The minimal polynomial of five Pauli strings on two qubits

Each site has a spin ½ with Pauli matrices X, Y, Z, and a string is a product of these. Without writing a matrix, find the lowest eigenvalue E₀ of
  (a) H = 3Y₁X₂ − X₁Z₂ + 3Z₁Z₂ − 2Y₁Z₂ − X₁Y₂
  (b) H = Y₁X₂ − 2X₁Z₂ − 2Z₁Z₂ − Y₁Z₂ − X₁Y₂
  (c) H = −Y₁X₂ − X₁Z₂ − Z₁Z₂ − Y₁Z₂ − X₁Y₂

Bounds are rounded outwards (lower ones down, upper ones up). Percentages come from the rounded numbers as printed, and are rounded up.

(a) In H², only commuting pairs leave cross terms:
  2(3Y₁X₂)(−X₁Z₂) = 6Z₁Y₂
  2(3Y₁X₂)(3Z₁Z₂) = 18X₁Y₂
  2(3Y₁X₂)(−X₁Y₂) = −6Z₁Z₂
  2(3Z₁Z₂)(−X₁Y₂) = −6Y₁X₂
  2(−2Y₁Z₂)(−X₁Y₂) = −4Z₁X₂
Multiplying on,
  H² = 24 + 6Z₁Y₂ + 18X₁Y₂ − 6Z₁Z₂ − 6Y₁X₂ − 4Z₁X₂
  H³ = −54 + 138Y₁X₂ − 42X₁Z₂ + 132Z₁Z₂ − 52Y₁Z₂ − 68X₁Y₂ − 12X₁X₂ + 36Z₁X₂ − 6Z₁Y₂ + 4Y₁Y₂
  H⁴ = 1024 + 288Z₁Y₂ + 936X₁Y₂ − 504Z₁Z₂ − 504Y₁X₂ − 192Z₁X₂ + 144Y₁Z₂ + 72X₁Z₂

Try H⁴ = a + bH + cH² + dH³. Four of the coefficients require
  X₁X₂: −12d = 0
  X₁Z₂: −b − 42d = 72
  Z₁Y₂: 6c − 6d = 288
  constant: a + 24c − 54d = 1024
The only solution is a = −128, b = −72, c = 48, d = 0, and it fits every string. No lower degree works, so the eigenvalues are exactly the roots of x⁴ − 48x² + 72x + 128. At x = −7.45 − u, it is u⁴ + 29.8u³ + 285.015u² + 866.7745u + 8.00…, which has no zero for u ≥ 0, and at x = −7.44 it has the other sign, about −0.63. So the lowest root lies between −7.45 and −7.44.

For comparison, take the state (unnormalized, with Z = 1 on ↑):
  (1 − i)|↑↑⟩ + 7i|↑↓⟩ + 7|↓↑⟩ + (1 − i)|↓↓⟩ on sites 1 and 2, with ⟨X₁Y₂⟩ = 49/51, ⟨X₁Z₂⟩ = ⟨Y₁Z₂⟩ = 14/51, ⟨Y₁X₂⟩ = −49/51, ⟨Z₁Z₂⟩ = −47/51
This gives ⟨H⟩ = 3·(−49/51) − 14/51 + 3·(−47/51) − 2·(14/51) − 49/51 = −379/51 ≤ −7.4313. So −7.45 ≤ E₀ ≤ −7.44, and that state misses at most 0.26% of E₀.

(b) The cross terms are
  2(Y₁X₂)(−2X₁Z₂) = 4Z₁Y₂
  2(Y₁X₂)(−2Z₁Z₂) = −4X₁Y₂
  2(Y₁X₂)(−X₁Y₂) = −2Z₁Z₂
  2(−2Z₁Z₂)(−X₁Y₂) = 4Y₁X₂
  2(−Y₁Z₂)(−X₁Y₂) = −2Z₁X₂
Multiplying on,
  H² = 11 + 4Z₁Y₂ − 4X₁Y₂ − 2Z₁Z₂ + 4Y₁X₂ − 2Z₁X₂
  H³ = 12 + 29Y₁X₂ − 26X₁Z₂ − 30Z₁Z₂ − 13Y₁Z₂ − 23X₁Y₂ − 4X₁X₂ − 4Z₁X₂ + 8Z₁Y₂ + 4Y₁Y₂
  H⁴ = 177 + 88Z₁Y₂ − 104X₁Y₂ − 76Z₁Z₂ + 104Y₁X₂ − 44Z₁X₂ − 16Y₁Z₂ − 32X₁Z₂

Try H⁴ = a + bH + cH² + dH³. Four of the coefficients require
  X₁X₂: −4d = 0
  X₁Z₂: −2b − 26d = −32
  Z₁Y₂: 4c + 8d = 88
  constant: a + 11c + 12d = 177
The only solution is a = −65, b = 16, c = 22, d = 0, which fits every string and gives x⁴ − 22x² − 16x + 65 = (x² − 2x − 13)(x² + 2x − 5). The factor x² + 2x − 5 first vanishes at −1 − √6 ≈ −3.45 and x² − 2x − 13 first vanishes at 1 − √14 ≈ −2.74. The lowest root is −1 − √6 ≈ −3.4495.

Dividing out that root leaves q(x) = x³ + (−1 − √6)x² + (−15 + 2√6)x − 13 + 13√6, with q(E₀) = −48 + 8√6, and the projector on the lowest level is
  q(H)/q(E₀) = (1/4)[1 + (−4/5 + √6/30)Y₁X₂ + (√6/3)X₁Z₂ + (√6/6)Z₁Z₂ + (√6/6)Y₁Z₂ + (1/5 − 2√6/15)X₁Y₂ + (√6/3)Z₁Y₂ − (√6/6)Z₁X₂ + (2/5 + √6/15)X₁X₂ + (−2/5 − √6/15)Y₁Y₂].
Its trace is 4·(1/4) = 1, the number of ground states, and each coefficient in the bracket is that string's mean over them. As a check, ⟨H⟩ = −4/5 + √6/30 − 2·(√6/3) − 2·(√6/6) − √6/6 − 1/5 + 2√6/15 = −1 − √6.

(c) The cross terms are
  2(−Y₁X₂)(−X₁Z₂) = −2Z₁Y₂
  2(−Y₁X₂)(−Z₁Z₂) = 2X₁Y₂
  2(−Y₁X₂)(−X₁Y₂) = 2Z₁Z₂
  2(−Z₁Z₂)(−X₁Y₂) = 2Y₁X₂
  2(−Y₁Z₂)(−X₁Y₂) = −2Z₁X₂
Multiplying on,
  H² = 5 − 2Z₁Y₂ + 2X₁Y₂ + 2Z₁Z₂ + 2Y₁X₂ − 2Z₁X₂
  H³ = −6 − 11Y₁X₂ − 7X₁Z₂ − 9Z₁Z₂ − 7Y₁Z₂ − 11X₁Y₂ + 2X₁X₂ + 2Z₁X₂ + 2Z₁Y₂ + 2Y₁Y₂
  H⁴ = 45 − 20Z₁Y₂ + 28X₁Y₂ + 28Z₁Z₂ + 28Y₁X₂ − 20Z₁X₂ + 8Y₁Z₂ + 8X₁Z₂

Try H⁴ = a + bH + cH² + dH³. Four of the coefficients require
  X₁X₂: 2d = 0
  X₁Z₂: −b − 7d = 8
  Z₁Y₂: −2c + 2d = −20
  constant: a + 5c − 6d = 45
The only solution is a = −5, b = −8, c = 10, d = 0, which fits every string and gives x⁴ − 10x² + 8x + 5 = (x² + 2x − 5)(x² − 2x − 1). The factor x² + 2x − 5 first vanishes at −1 − √6 ≈ −3.45 and x² − 2x − 1 first vanishes at 1 − √2 ≈ −0.41. The lowest root is −1 − √6 ≈ −3.4495.

Now q(x) = x³ + (−1 − √6)x² + (−3 + 2√6)x − 1 + √6, with q(E₀) = −48 − 16√6, and
  q(H)/q(E₀) = (1/4)[1 + (1/2 + √6/6)Y₁X₂ + (√6/6)X₁Z₂ + (√6/3)Z₁Z₂ + (√6/6)Y₁Z₂ + (1/2 + √6/6)X₁Y₂ − (√6/6)Z₁Y₂ − (√6/6)Z₁X₂ + (−1/2 + √6/6)X₁X₂ + (−1/2 + √6/6)Y₁Y₂].
Its trace is 4·(1/4) = 1. As a check, ⟨H⟩ = −1/2 − √6/6 − √6/6 − √6/3 − √6/6 − 1/2 − √6/6 = −1 − √6.